The quadrupole polarizability of a state bound exactly at threshold, in two dimensions

One particle moves in the 2D continuum with H = −½∇² + V and V = (72r² − 12)/(1 + r²)². The positive function ψ = (1 + r²)⁻⁶ solves Hψ = Eψ with E = 0, and so is the ground state. For W = r² cos 2φ, bound α = 2⟨Wψ|(H − E)⁻¹|Wψ⟩/⟨ψ|ψ⟩ from both sides, using only averages in ψ. Bounds are rounded outwards. Widths are taken from the printed bounds; other table entries, intermediate steps and diagnostics use unrounded values.

As an exception, percentages come from the printed numbers.

The density ψ² has ⟨r²⟩ = 1/10, ⟨r⁴⟩ = 1/45 and ⟨r⁶⟩ = 1/120. With u = rψ′/ψ, ⟨u²r²⟩ = 36/65, ⟨u²r⁴⟩ = 16/65 and ⟨u²r⁶⟩ = 2/13, and by parts ⟨2urᵏ⟩ = −(k + 2)⟨rᵏ⟩. The angular factor Y = cos 2φ has mean square 1/2, and −r²∇²Y = 4Y.

For a trial response Fψ, the energy above E is ½⟨|∇F|²⟩, so Hylleraas's principle reads α ≥ ⟨4FW − |∇F|²⟩. With F = f(r)Y this is (1/2)⟨4fr² − f′² − 4f²/r²⟩. The best multiple of r² gives Kirkwood's α ≥ (1/2)×(2/45)²/(4/5) = 1/810 ≈ 0.001234. Adding r⁴ gives the matrix [4/5, 4/15; 4/15, 1/6] and source v = (2/45, 1/60), so f = r²/21 + r⁴/42 and α ≥ (1/2)×(19/7560) = 19/15120 ≈ 0.0012566.

From above, take any flow J that carries the induced charge, −∇·(ψ²J) = 2ψ²W. Then ⟨4FW − |∇F|²⟩ = ⟨|J|² − |J − ∇F|²⟩, so α ≤ ⟨|J|²⟩ (Thomson's principle), with no need for a gap. For J = aY r̂ + br∇Y, any a(r) fixes 4b = 2r³ + ra′ + (1 + 2u)a, and α ≤ (1/2)⟨a² + 4b²⟩. A purely angular flow gives α ≤ (1/2)⟨r⁶⟩ = 1/240 ≈ 0.004167. For a = cr, the bound is (1/8)[1/30 − 2×(8/45)c + Bc²], with B = 4×(36/65) − 8×(1/10) = 92/65. At c = 26/207 it is α ≤ 41/29808 ≈ 0.001376. Two terms have B = [92/65, 88/195; 88/195, 97/390] and the source 4v, so a = 2r/21 + 2r³/21 and α ≤ 19/15120 ≈ 0.0012567.

With n terms on each side (powers 2, 4, 6, 8, … in f, and one lower in a):
n | ms | α ≥ | α ≤ | width/α
1 | 1 | 0.00123 | 0.00138 | 12%
2 | 2 | 19/15120 | 19/15120 | 0

The bounds meet, so J = ∇F and α is exact. Kirkwood's value, 1/810, is 1.8% too low. The continuum starts at E itself, so no bound that divides by a gap applies.